The best shape of cluster for the attractive Hubbard model on the lattice of corner-sharing octahedra at n = 5/3

Spin-½ electrons move on an infinite three-dimensional lattice with sites A, B and C in each cell. Each cell's bonds, with the far end's cell offset in brackets, are A–B, A–C, B–C, A–B(1,0,0), A–C(1,0,0), B–A(0,1,0), B–C(0,1,0), C–A(0,0,1), C–B(0,0,1), A–C(1,0,−1), A–B(1,−1,0), B–C(0,1,−1). Each site has eight bonds.

  H = −Σ_bonds t T_ij + Σ_sites U d_i,

with T_ij = Σ_σ (c†_iσ c_jσ + h.c.), n_i = n_i↑ + n_i↓ and d_i = n_i↑ n_i↓. Here t = 1 and U = −4. There are n = 5/3 electrons per site, or 5 per cell, and e is the ground-state energy per site.

Which of these clusters of six sites gives the highest lower bound on e? Sites are named by position, so B100 is site B of cell (1,0,0).
  (a) A001 B001 A002 A011 C100 C101
  (b) A000 B000 C000 A001 C010 B100
  (c) A001 B001 C010 A011 B011 A021
  (d) A011 A012 B101 C110 C111 A112
  (e) A001 B001 C001 C010 B011 C011
  (f) A010 A011 B100 A110 C110 A111
  (g) A001 B001 C010 A011 B011 C011
  (h) A011 B011 B101 C110 B111 C111
  (i) A011 B101 C110 A111 B111 C111

Bounds are rounded outwards (lower ones down, upper ones up). Gaps come from the printed numbers.

Averaging a ground state over the lattice's symmetries keeps its energy and gives equivalent terms equal means. All sites are equivalent. So if a cluster operator h has the same total coefficient, for each type of term, as one cell of H − μ Σ n_i, then 3e − 5μ = ⟨h⟩, which is at least the lowest level λ of h over all sectors of particle number and Sᶻ. Each bound has its own best μ, and a cluster's means refer to a mixture of the lowest states of h with the right density. A cell has twelve bonds, so with the sites numbered as listed, equal weights are:
cluster | bonds | shape | weight of a bond | of a site
(a) | 12 15 16 24 36 | tree | 12/5 | 1/2
(b) | 12 13 16 23 25 34 | triangle, three dangling sites | 2 | 1/2
(c) | 12 23 24 34 35 45 56 | two triangles, two dangling sites | 12/7 | 1/2
(d) | 13 14 15 25 34 35 56 | two triangles, two dangling sites | 12/7 | 1/2
(e) | 12 13 23 24 26 45 56 | triangle, 4-ring | 12/7 | 1/2
(f) | 13 15 25 34 35 45 56 | two triangles, two dangling sites | 12/7 | 1/2
(g) | 12 23 24 26 34 35 45 46 56 | four triangles, one dangling site | 4/3 | 1/2
(h) | 12 13 14 15 16 34 36 45 56 | four triangles, one dangling site | 4/3 | 1/2
(i) | 12 13 15 16 23 24 26 34 35 45 46 56 | eight triangles | 1 | 1/2

Upper bounds come from trial states. Uncorrelated sites, filled at random so as to minimize just the on-site terms, have energy −10/3. A BCS state (on-site pair amplitudes up to 0.22) gives e ≤ −3.9721. Separate rods holding 9/16 of the bonds, in matrix-product states of bond dimension 50, give e ≤ −3.8120. A gap is the distance from a lower bound to −3.9721, relative to the energy −10/3 + 3.9721 ≈ 0.6388 gained over the uncorrelated sites.

Each bound is at its best μ. N lists the particle numbers in one optimal mixture, with uncertified probabilities.
cluster | equal weights | optimized weights | gap | N | seconds
(a) | −5.9527 | −5.4714 | 235% | 10 | 0.4
(b) | −5.1289 | −4.4373 | 73% | 10 | 0.3
(c) | −5.0294 | −4.3781 | 64% | 10 | 0.4
(d) | −5.1663 | −4.3777 | 63% | 10 | 0.5
(e) | −5.3607 | −4.4372 | 73% | 9 (0.035), 10 (0.930), 11 (0.035) | 0.5
(f) | −5.2029 | −4.3765 | 63% | 10 | 0.4
(g) | −4.7685 | −4.3274 | 56% | 9 (0.05), 10 (0.90), 11 (0.05) | 0.3
(h) | −4.6627 | −4.3262 | 55% | 9 (0.057), 10 (0.887), 11 (0.056) | 0.2
(i) | −4.2892 | −4.2892 | 50% | 10 | 0.2

Cluster (i) is best either way. Reweighting helps (e) most, by 0.9235.

The weights of (a), at μ = 3.35, round to
  h = −7.22(T_12 + T_16)/2 − 2.43 T_15 − 2.35(T_24 + T_36)/2 − 5.74 d_1 − 4.93(d_2 + d_6)/2 − 0.33(d_3 + d_4)/2 − d_5 − 4.32 n_1 − 4.17(n_2 + n_6)/2 − 0.67(n_3 + n_4)/2 − 0.89 n_5.
With 0, 1, 2, … electrons the lowest levels are about 0.00, −8.94, −20.63, −23.56, −27.53, −29.50, −31.92, −32.36, −32.99, −33.04, −33.164, −32.47, −32.10. The proved minimum gives e ≥ [−33.1641 + 3.35 × 5]/3 ≥ −5.4714.

The weights of (h), at μ = 0.96, round to
  h = −0.18 T_12 − 7.89(T_13 + T_14 + T_15 + T_16)/4 − 3.93(T_34 + T_36 + T_45 + T_56)/4 − 4.09 d_1 + 0.08 d_2 − 7.99(d_3 + d_4 + d_5 + d_6)/4 − 1.16 n_1 − 0.08 n_2 − 1.64(n_3 + n_4 + n_5 + n_6)/4.
The levels are about 0.00, −5.76, −12.70, −13.38, −15.18, −15.82, −17.59, −17.69, −17.747, −17.778, −17.779, −17.779, −17.760. The proved minimum gives e ≥ [−17.7788 + 0.96 × 5]/3 ≥ −4.3263. A separate certificate, not shown, has less rounded coefficients, and its own minimum over all particle numbers gives −4.3262.

For (i) the weights, at μ = 0.85, round to
  h = −12(T_12 + T_13 + T_15 + T_16 + T_23 + T_24 + T_26 + T_34 + T_35 + T_45 + T_46 + T_56)/12 − 12(d_1 + d_2 + d_3 + d_4 + d_5 + d_6)/6 − 2.55(n_1 + n_2 + n_3 + n_4 + n_5 + n_6)/6.
The levels are about 0.00, −4.43, −9.25, −10.07, −11.98, −12.73, −14.58, −15.28, −17.096, −16.71, −17.117, −16.68, −17.100. The proved minimum gives e ≥ [−17.1174 + 0.85 × 5]/3 ≥ −4.2892.

The gap 0.3171 of (i) splits among the terms of H by the difference of their uncertified means:
term | coefficient per site | mean in the bound | in the best trial state | part of the gap
T_ij | −4 | 0.3161 | 0.2496 | 0.266
d_i | −4 | 0.7562 | 0.7434 | 0.051

Two shapes can share H, each adding its own λ. Pairing (i) with (a), (b), (c), (d), (e), (f), (g) or (h) gains nothing at this precision.

Result: −4.2892 ≤ e ≤ −3.9721, a gap of 50%. The lower bound comes from cluster (i), as worked above.

With U tripled, the optimized bounds become (a) −11.3149, (b) −10.7693, (c) −10.7031, (d) −10.6981, (e) −10.7711, (f) −10.6737, (g) −10.6099, (h) −10.5956 and (i) −10.5566, so the lead is unchanged.